Anticommutation bounds for the Γ model on a doubly bridged pair of triangles

With Pauli matrices X, Y, Z on 6 sites, H is the sum of
YᵢZⱼ + ZᵢYⱼ on i–j = 1–3, 2–5, 4–6
XᵢZⱼ + ZᵢXⱼ on i–j = 2–3, 4–5
XᵢYⱼ + YᵢXⱼ on i–j = 1–2, 3–4, 5–6
Bound its lowest eigenvalue E₀.

Bounds, including those on the stars' eigenvalues, are rounded outwards (lower ones down, upper ones up). Percentages come from the printed bounds.

The 16 terms alone give E₀ ≥ −16×1 = −16. If strings P anticommute in pairs, (Σ cP)² = Σ c². Split H into such groups, and add up their minima:
  Y₁Z₃ + X₃Y₄ ≥ −√2
  Z₁Y₃ + Z₂X₃ + Y₁X₂ ≥ −√3
  Y₂Z₅ + Z₄X₅ + Y₅X₆ ≥ −√3
  Z₂Y₅ + X₂Z₃ + X₁Y₂ ≥ −√3
  Y₄Z₆ + X₄Z₅ + X₅Y₆ ≥ −√3
  Z₄Y₆ + Y₃X₄ ≥ −√2
So E₀ ≥ −2×√2 − 4×√3 ≥ −9.757.

Halving some terms between two groups does better:
  Y₁Z₃ + 0.5Z₂X₃ + X₁Y₂ ≥ −1.5
  Z₁Y₃ + X₂Z₃ + X₃Y₄ ≥ −√3
  Y₂Z₅ + 0.5Z₂X₃ + Y₁X₂ ≥ −1.5
  Z₂Y₅ + 0.5X₄Z₅ + X₅Y₆ ≥ −1.5
  Y₄Z₆ + Z₄X₅ + Y₃X₄ ≥ −√3
  Z₄Y₆ + 0.5X₄Z₅ + Y₅X₆ ≥ −1.5
So E₀ ≥ −4×1.5 − 2×√3 ≥ −9.465.

Or split H into stars, each with half of each of one site's bonds. Their lowest eigenvalues are at least −1.367 for {1,6} and −1.708 for {2,3,4,5}, so E₀ ≥ −9.566.

From above, take a stabilizer state with X₁Y₂ = Y₁X₂ = X₃Y₄ = Y₃X₄ = X₅Y₆ = Y₅X₆ = −1. The other 10 terms average 0, as each anticommutes with one of these (Y₁Z₃ with X₁Y₂, Z₁Y₃ with X₁Y₂, Y₂Z₅ with Y₁X₂, Z₂Y₅ with X₁Y₂, Y₄Z₆ with Y₃X₄, Z₄Y₆ with X₃Y₄, X₂Z₃ with X₁Y₂, Z₂X₃ with X₁Y₂, …). So E₀ ≤ −6×1 = −6.

Diagonalization certifies −7.43849 ≤ E₀ ≤ −7.43848. Relative to that upper bound, the groups are 27% off, the stars 29% and the stabilizer state 19%. A moment bound minimizes ⟨H⟩ requiring only ⟨O†O⟩ ≥ 0, for O in the span of 1 and:
  the 18 single Paulis (42 moments after symmetry): E₀ ≥ −12.511, 68% off
  the 16 terms, knowing only which anticommute (Lovász): E₀ ≥ −9.437, 27% off
  the terms, with their true products (48 moments): E₀ ≥ −8.417, 13% off
  + all strings on a site or bond (322 moments, 0.1 s): E₀ ≥ −7.578, 1.9% off
  + products of touching terms (399 moments, 0.3 s): E₀ ≥ −7.43849, <0.001% off
  + products of any two terms (493 moments, 0.9 s): E₀ ≥ −7.43849, <0.001% off

Uncertified means of each type of term:
term | Lovász | last relaxation | a ground state
YZ | −0.640 | −0.582 | −0.582
ZY | −0.640 | −0.582 | −0.582
XZ | −0.440 | −0.113 | −0.113
ZX | −0.440 | −0.113 | −0.113
XY | −0.640 | −0.582 | −0.582
YX | −0.640 | −0.582 | −0.582